Fermions at fillings 1/3, 3/7 and 3/5 of the lowest Landau level, with V₁ = 1, V₃ = 1, V₅ = 1 and V₇ = 0.2

Spin-polarized fermions on the infinite plane are confined to the lowest Landau level, with ν particles per flux quantum. A pair with relative angular momentum m costs Vₘ, with V₁ = 1, V₃ = 1, V₅ = 1 and V₇ = 0.2, and all others zero. We bound e, the least energy per particle, in this projected model.

Bounds are rounded outwards: lower ones down, and upper ones (the trial states' energies) up. Gaps and percentages come from the printed numbers.

The guiding centres Rⱼ have a structure factor s = ⟨|Σⱼ exp(ik·Rⱼ)|²⟩/N ≥ 0, averaged over angles and without the mean density's peak. Write x = k² and [f] = ∫s f exp(−x/2) dx. A particle has on average aₘ = 2ν − 2(−1)ᵐ + [Lₘ] ≥ 0 partners of relative angular momentum m, with Laguerre's Lₘ(x). The statistics make aₘ = 0 for even m. Pairs of holes can't be negative in number either, so aₘ ≥ 8 − 4/ν for odd m. With U = L₁ + L₃ + L₅ + 0.2L₇ = 16/5 − (52/5)x + (43/5)x² − 3x³ + (1/2)x⁴ − (13/300)x⁵ + (7/3600)x⁶ − (1/25200)x⁷, e = ½ΣVₘaₘ = 3.2ν + 3.2 + [U]/2. Since s ≥ 0, any W ≤ U has [W] ≤ [U]. A certificate is a W whose moment the constraints bound from below. Interval arithmetic proves each inequality for all x > 0.

Those are the pair constraints. For three-fermion operators O, ⟨O†O + OO†⟩ ≥ 0 gives matrix conditions on the same unknowns. T2 is for a pair with odd m and a hole with angular momentum j about it, up to some m + j. Its diagonal is aₘ/4 + [ψ] ≥ 1, where ψ = 2(i!/(i + l)!) xˡ Lᵢ⁽ˡ⁾(x)² exp(−x/2), i = min(m, j) and l = |m − j|. T1 is for three particles, up to some total angular momentum, and starts with 3a₁ + a₃ ≥ 16 − 16/(3ν).

ν = 1/3. Use T2 for m = 3 and j = 2, with ψ = (2/3)x(3 − 3x + (1/2)x²)² exp(−x/2). The optimum with pair constraints alone violates it, with a₃/4 + [ψ] = 0.786.
W = −1.927L₀ − 1.225L₂ + 0.43525L₃ − 0.655L₄ + 0.356L₅ − 0.431L₆ − 0.059L₈ + 0.01L₁₀ + 0.006L₁₁ + 1.053ψ = −3.48975 + 4.87625x − 7.62625x²/2 + 8.35875x³/6 − 5.39x⁴/24 + 0.242x⁵/120 + 2.789x⁶/720 − 2.708x⁷/5040 + 1.381x⁸/40320 − 0.43x⁹/362880 + 0.076x¹⁰/3628800 − 0.006x¹¹/39916800 + 1.053ψ ≤ U

x | 0.5 | 1.1 | 2 | 3.8 | 6.6 | 10 | 15
U | −0.195 | −1.161 | −0.467 | −1.430 | −8.184 | −26.51 | −568
W | −1.123 | −1.164 | −0.670 | −1.431 | −8.185 | −26.93 | −571

So [W] = −9.1155 + 6.9795ν + 0.172a₃ + 0.356a₅ + 0.006a₁₁ + 1.053(a₃/4 + [ψ] − 1), and e ≥ 64/15 − 3.3945 = 5233/6000.

ν = 3/7. Use T2 for m = 1 and j = 1, with ψ = 2(1 − x)² exp(−x/2). The optimum with pair constraints alone violates it, with a₁/4 + [ψ] = 0.859.
W = −2.208L₀ + 0.134L₁ − 1.081L₂ − 0.838L₄ + 0.385L₅ − 0.397L₆ − 0.07L₈ + 0.014L₁₀ + 0.007L₁₁ + 0.536ψ = −4.054 + 6.18x − 9.159x²/2 + 8.527x³/6 − 4.518x⁴/24 − 0.845x⁵/120 + 3.817x⁶/720 − 3.43x⁷/5040 + 1.715x⁸/40320 − 0.525x⁹/362880 + 0.091x¹⁰/3628800 − 0.007x¹¹/39916800 + 0.536ψ ≤ U

x | 0.5 | 1.2 | 2 | 4 | 5.5 | 7 | 12.4
U | −0.195 | −1.145 | −0.467 | −1.859 | −5.752 | −8.922 | −126
W | −1.734 | −1.147 | −1.223 | −2.750 | −5.760 | −10.11 | −126

So [W] = −9.676 + 8.108ν + 0.385a₅ + 0.007a₁₁ + 0.536(a₁/4 + [ψ] − 1), and e ≥ 32/7 − 2713/875 = 1287/875.

ν = 3/5. Use T2 for m = 1 and j = 1, with ψ = 2(1 − x)² exp(−x/2). The optimum with pair constraints alone violates it, with a₁/4 + [ψ] = 0.891.
W = −2.42L₀ + 0.2425L₁ − 1.17L₂ − 0.76L₄ + 0.59L₅ − 0.2L₆ + 0.2L₇ + 0.97ψ = −3.5175 + 1.9875x + 1.37x²/2 − 5.86x³/6 + 6.19x⁴/24 − 3.59x⁵/120 + 1.2x⁶/720 − 0.2x⁷/5040 + 0.97ψ ≤ U

x | 0.5 | 1 | 1.6 | 4 | 6.7 | 10 | 15.8
U | −0.195 | −1.141 | −0.858 | −1.859 | −8.372 | −26.51 | −859
W | −2.082 | −1.592 | −0.867 | −3.183 | −8.453 | −33.41 | −863

So [W] = −7381/1500 + 0.59(a₅ − 4/3) + 0.2(a₇ − 4/3) + 0.97(a₁/4 + [ψ] − 1), and e ≥ 5.12 − 7381/3000 = 7979/3000.

Upper bounds come from Hartree–Fock states. Uniform occupation gives 2νΣVₘ, and each density wave adds its direct energy less its exchange. Laughlin's 1/p state has aₘ = 0 for m < p, so its energy is at most the largest that the constraints then allow. Two crystals that converged poorly are left out.

State | ν = 1/3 | ν = 3/7 | ν = 3/5
uniform occupation | 2.134 | 2.743 | 3.840
stripes | 1.422 (period 6.2) | 2.085 (period 6.4) | 3.386 (period 6.3)
triangular Wigner crystal | 2.017 | – | –
triangular crystal of 2-particle bubbles | 1.411 | 2.309 | 3.496 (of holes)
triangular crystal of 3-particle bubbles | 1.375 | 2.087 | 3.370 (of holes)
triangular crystal of 4-particle bubbles | 1.654 | 2.170 | 3.457 (of holes)
Laughlin fluid | 2.706 (1/3) | – | –
domains of Laughlin's 1/3 and 2/3 | – | 3.527 | 4.348

Optimized lower bounds follow, first from the pair constraints up to a given m, and last with one group of them left out.

Constraints | ν = 1/3 | ν = 3/7 | ν = 3/5 | Time
m ≤ 7 | 0.384 | 0.948 | 2.634 | 0.05 s
m ≤ 11 | 0.760 | 1.455 | 2.961 | 0.08 s
m ≤ 15 | 0.776 | 1.463 | 2.968 | 0.08 s
m ≤ 19 | 0.777 | 1.463 | 2.968 | 0.1 s
pairs and T1 to 15 | 0.777 | 1.585 | 3.003 | 0.2 s
pairs and T2 to 4 | 0.809 | 1.491 | 2.990 | 0.09 s
pairs and T2 to 10 | 0.978 | 1.691 | 3.106 | 0.6 s
pairs and T1 to 15 and T2 to 16 | 0.993 | 1.753 | 3.147 | 1.3 s
m ≤ 19 without aₘ ≥ 0 | 0.359 | 1.222 | 2.968 | –
m ≤ 19 without hole pairs | – | – | 2.775 | –

With gaps relative to the best trial energy:
At ν = 1/3, 0.993 ≤ e ≤ 1.375 (28%); T1 and T2 close 36% of the gap that pairs leave.
At ν = 3/7, 1.753 ≤ e ≤ 2.085 (16%); T1 and T2 close 47% of the gap that pairs leave.
At ν = 3/5, 3.147 ≤ e ≤ 3.370 (6.6%); T1 and T2 close 45% of the gap that pairs leave.

The first amplitudes at the relaxations' optima are uncertified, and 0 means under 0.0005.

m | 1 | 3 | 5 | 7
ν = 1/3: aₘ with pair constraints | 1.38 | 0 | 0 | 0.88
with T1 and T2 | 1.16 | 0.38 | 0 | 2.25
in the best trial state | 1.51 | 0.60 | 0.45 | 0.94
ν = 3/7: aₘ with pair constraints | 1.81 | 0.56 | 0 | 2.77
with T1 and T2 | 1.53 | 1.04 | 0.36 | 2.92
in the best trial state | 1.70 | 0.98 | 1.17 | 1.59
ν = 3/5: aₘ with pair constraints | 2.49 | 1.53 | 1.33 | 2.96
with T1 and T2 | 2.27 | 1.93 | 1.45 | 3.24
in the best trial state | 2.36 | 1.91 | 2.00 | 2.33